Proving Temple's hypothesis for ¹Σ⁺, ³Σ⁺ and ³Π in OBe¹⁰⁺ at R = 0.3 bohr

Two electrons move in the continuum around fixed nuclei: O and Be are a distance R apart, where R = 0.3. In atomic units Ĥ = h₁ + h₂ + 1/r₁₂, with h = −∇²/2 − 8/r_O − 4/r_Be. Energies omit the nuclear repulsion, 32/0.3 ≈ 106.667. The point group is C∞v, of whose rotations about the z axis only multiples of 45° are used to sort the states. In each of the sectors ¹Σ⁺ (totally symmetric), ³Σ⁺ and ³Π (transforming like x), the levels are E₀ ≤ E₁ ≤ …, with each multiplet counted once. How much repulsion must a bound on E₁ keep for Temple's inequality to bound E₀?

Bounds are rounded outwards (lower ones and ρ down, upper ones up). Gaps and widths come from the printed numbers, and the gaps are rounded up.

For a normalized ψ of K symmetrized correlated Gaussians, λ = ⟨Ĥ⟩ is an upper bound and r = (Ĥ − λ)ψ is the residual. If λ < ρ ≤ E₁, then (Ĥ − E₀)(Ĥ − ρ) ≥ 0, which gives Temple's E₀ ≥ λ − ‖r‖²/(ρ − λ). Even with half its kinetic energy, h is certified to stay above −79. So with T the electrons' kinetic energy and any s > 0, Ĥ + c ≥ (T + s)/2 for c = 158 + s/2. Dividing the product by Ĥ + c discounts the residual's short wavelengths, and gives the weighted bound E₀ ≥ λ − μ(ρ + c)/(ρ − λ) for a certified μ ≥ 2⟨r|(T + s)⁻¹|r⟩. Both norms are rounded up far enough to cover the rounding of λ.

The states of h below −3.6 are counted by the eigenvalues above 1 of its Birman–Schwinger kernel. Expanding that in 1300 Sturmians, with a bound on the rest, shows that eigenvalue number 31 is at most 0.922, so there are only 30: 10×σ + 6×π + 3×δ + φ. Gaussian orbitals |i⟩ approximate those, and 4×σ + 2×π more, marked °, allow for correlation. Bounds on their residuals prove h ≥ Σ eᵢ|i⟩⟨i| − 3.6(1 − P), where P projects on all 38. These are the main ones used below, with their radius about the centre of charge, their mean inverse distance from each kind of centre (which shows where they sit) and their e:

orbital | √⟨r²⟩ | ⟨1/r_O⟩ | ⟨1/r_Be⟩ | e
1σ | 0.220 | 7.87 | 3.83 | −45.961
2σ | 0.395 | 3.45 | 4.67 | −21.970
1π | 0.517 | 2.53 | 2.28 | −16.013
3σ | 0.685 | 2.31 | 1.69 | −14.027
4σ | 1.0 | 1.41 | 1.65 | −8.872
2π | 0.92 | 1.36 | 1.38 | −8.116
3π | 1.2 | 1.19 | 1.12 | −7.409
6σ | 1.4 | 1.11 | 0.91 | −6.741
7σ | 1.9 | 0.78 | 0.86 | −4.833
4π | 1.9 | 0.76 | 0.77 | −4.546
10σ | 2.4 | 0.65 | 0.56 | −3.951
11σ° | 1.1 | 2.34 | 3.63 | −1.399
7π° | 0.83 | 2.53 | 3.31 | 0.169
8π° | 0.80 | 4.17 | 2.35 | 0.637
13σ° | 0.85 | 4.97 | 2.93 | 1.743
14σ° | 0.34 | 9.21 | 4.50 | 22.909

Without repulsion a configuration has its bare energy, the sum of its e. A state with an electron outside P is only known to lie above −45.961 − 3.6 = −49.561, a ceiling on every bound from these orbitals. Bazley's projection restores part of the repulsion: by Cauchy–Schwarz, 1/r₁₂ is at least the operator that is (Q r₁₂ Q)⁻¹ on a set Q of configurations and 0 elsewhere, so that replacement lowers every level. A bound is set either by an eigenvalue of the matrix inside Q or by something left outside. Q starts from the lowest two configurations. Each later step adds the lowest one outside if that holds the bound down, and otherwise the one that gains most at that step. The first few give a certificate: with their bare energies D on a diagonal and a rounded matrix M ≥ Q r₁₂ Q, completing squares in D + M⁻¹ − x leaves as many negative ones as there are eigenvalues below x. That is done with the exact M⁻¹ and shown rounded, without terms under 0.0005, and rounding M and x can leave it a little below the table's row for the same configurations. The conclusions use each table's last row, and not these short certificates. Each table also shows how far below λ the two bounds on E₀ fall with that ρ, rounded up.

¹Σ⁺ has 14·15/2 (σ⊗σ) + 8·9/2 (π⊗π) + 3·4/2 (δ⊗δ) + 1·2/2 (φ⊗φ) = 148 configurations. With K = 256 (22 s), λ = −87.0515247, ‖r‖² = 16.1, s = 50, c = 183 and μ = 4.64×10⁻⁶.

added to Q | its bare energy | ρ set by | ρ | ρ − λ | Temple gap | weighted gap
nothing |  | 1σ 2σ | −67.94 | 19.1115247 | 0.843 | 0.0000280
(1σ)² | −45.961 − 45.961 = −91.922 | 1σ 2σ | −67.94 | 19.1115247 | 0.843 | 0.0000280
1σ 2σ | −45.961 − 21.970 = −67.931 | Q's matrix | −65.32 | 21.7315247 | 0.741 | 0.0000252
1σ 4σ | −45.961 − 8.872 = −54.833 | Q's matrix | −65.23 | 21.8215247 | 0.738 | 0.0000251
1σ 14σ° | −45.961 + 22.909 = −23.052 | Q's matrix | −65.15 | 21.9015247 | 0.736 | 0.0000250
1σ 11σ° | −45.961 − 1.399 = −47.360 | Q's matrix | −65.06 | 21.9915247 | 0.733 | 0.0000249
1σ 7σ | −45.961 − 4.833 = −50.794 | Q's matrix | −64.96 | 22.0915247 | 0.729 | 0.0000248
all 148 |  | Q's matrix | −64.72 | 22.3315247 | 0.721 | 0.0000246

Dropping the repulsion already gives ρ > λ. For the first three, with x = −65.235:

rows of M | rows of M⁻¹, to four decimals | diagonal of D + M⁻¹ − x
0.271  −0.044  −0.013 | 3.7686  0.4535  0.1029 | −22.9184
−0.044  0.392  −0.116 | 0.4535  2.6975  0.3230 | 0.0015
−0.013  −0.116  0.987 | 0.1029  0.3230  1.0525 | 11.4545

The quadratic form is about −22.918(v₁ − 0.020v₂ − 0.004v₃)² + 11.455(v₃ + 0.028v₂)² + 0.0013v₂². Outside Q nothing is below 1σ 3σ at −59.988, so E₁ ≥ −65.235, against the table's −65.23.

³Σ⁺ has 14·13/2 (σ⊗σ) + 8·7/2 (π⊗π) + 3·2/2 (δ⊗δ) = 122 configurations. With K = 256 (22 s), λ = −65.461945, ‖r‖² = 17.6, s = 50, c = 183 and μ = 2.66×10⁻⁵.

added to Q | its bare energy | ρ set by | ρ | ρ − λ | Temple gap | weighted gap
nothing |  | 1σ 3σ | −59.99 | 5.471945 | 3.22 | 0.000598
1σ 2σ | −45.961 − 21.970 = −67.931 | 1σ 3σ | −59.99 | 5.471945 | 3.22 | 0.000598
1σ 3σ | −45.961 − 14.027 = −59.988 | Q's matrix | −58.47 | 6.991945 | 2.52 | 0.000474
1σ 6σ | −45.961 − 6.741 = −52.702 | Q's matrix | −58.42 | 7.041945 | 2.50 | 0.000471
1σ 13σ° | −45.961 + 1.743 = −44.218 | Q's matrix | −58.37 | 7.091945 | 2.49 | 0.000468
1σ 10σ | −45.961 − 3.951 = −49.912 | Q's matrix | −58.33 | 7.131945 | 2.47 | 0.000465
1π 8π° | −16.013 + 0.637 = −15.376 | Q's matrix | −58.32 | 7.141945 | 2.47 | 0.000465
all 122 |  | Q's matrix | −58.27 | 7.191945 | 2.45 | 0.000462

Dropping the repulsion already gives ρ > λ. For the first three, with x = −58.42:

rows of M | rows of M⁻¹, to four decimals | diagonal of D + M⁻¹ − x
0.470  −0.023  −0.006 | 2.1318  0.0798  0.0203 | −7.3792
−0.023  0.660  −0.178 | 0.0798  1.5749  0.2113 | 0.0069
−0.006  −0.178  1.329 | 0.0203  0.2113  0.7808 | 6.4988

The quadratic form is about −7.379(v₁ − 0.011v₂ − 0.003v₃)² + 6.499(v₃ + 0.033v₂)² + 0.0009v₂². Outside Q nothing is below 1σ 4σ at −54.833, so E₁ ≥ −58.42.

³Π has 14·8 (σ⊗π) + 8·3 (π⊗δ) + 3·1 (δ⊗φ) = 139 configurations. With K = 256 (32 s), λ = −59.80374, ‖r‖² = 17.2, s = 50, c = 183 and μ = 5.80×10⁻⁵. This ψ also reaches ³Φ, which Bazley's bound puts above −49.760.

added to Q | its bare energy | ρ set by | ρ | ρ − λ | Temple gap | weighted gap
nothing |  | 1σ 2π | −54.08 | 5.72374 | 3.01 | 0.00131
1σ 1π | −45.961 − 16.013 = −61.974 | 1σ 2π | −54.08 | 5.72374 | 3.01 | 0.00131
1σ 2π | −45.961 − 8.116 = −54.077 | 1σ 3π | −53.37 | 6.43374 | 2.68 | 0.00117
1σ 3π | −45.961 − 7.409 = −53.370 | Q's matrix | −52.95 | 6.85374 | 2.51 | 0.00111
1σ 4π | −45.961 − 4.546 = −50.507 | Q's matrix | −52.91 | 6.89374 | 2.50 | 0.00110
1σ 7π° | −45.961 + 0.169 = −45.792 | Q's matrix | −52.88 | 6.92374 | 2.49 | 0.00110
1σ 8π° | −45.961 + 0.637 = −45.324 | Q's matrix | −52.85 | 6.95374 | 2.48 | 0.00109
all 139 |  | Q's matrix | −52.83 | 6.97374 | 2.47 | 0.00109

Dropping the repulsion already gives ρ > λ. For the first three, with x = −52.952:

rows of M | rows of M⁻¹, to four decimals | diagonal of D + M⁻¹ − x
0.538  −0.031  −0.143 | 1.9255  0.0588  0.2383 | −7.0965
−0.031  0.890  0.031 | 0.0588  1.1264  −0.0231 | 0.0014
−0.143  0.031  1.148 | 0.2383  −0.0231  0.9014 | 0.4834

The quadratic form is about −7.097(v₁ − 0.008v₂ − 0.034v₃)² + 0.491(v₃ − 0.043v₂)² + 0.0010v₂². Outside Q nothing is below 1σ 4π at −50.507, so E₁ ≥ −52.952, against the table's −52.95.

Below, E₀ is enclosed by λ and the smallest gap. Separate Ritz calculations bound E₁ from above. The width of E₀'s enclosure is given relative to the ionization energy (the ion's ground energy, from a separate trial function, less this level's upper bound: −45.956 + 87.051 = 41.095 for ¹Σ⁺, −45.956 + 65.461 = 19.505 for ³Σ⁺, −45.956 + 59.803 = 13.847 for ³Π).

sector | leading configurations of E₀ → E₁ (uncertified) | E₀ | width | E₁ | E₁ − E₀
¹Σ⁺ | (1σ)² (over 99%) → 1σ 2σ (99%) | [−87.0515493, −87.0515247] | 0.000060% | [−64.72, −64.486] | [22.331, 22.566]
³Σ⁺ | 1σ 2σ (over 99%) → 1σ 3σ (over 99%) | [−65.462407, −65.461945] | 0.0024% | [−58.27, −58.232] | [7.191, 7.231]
³Π | 1σ 1π (over 99%) → 1σ 2π (98%) | [−59.80483, −59.80374] | 0.0079% | [−52.83, −52.775] | [6.973, 7.030]

The second Ritz value of ψ's Gaussians, −64.451 in ¹Σ⁺ and −52.479 in ³Π, is above E₁ and would be a false ρ. The lowest triplet is ³Σ⁺, as the same methods give ³Π ≥ −59.80483, ³Δ ≥ −52.582, ³Φ ≥ −49.760 and at least −49.561 in every other sector.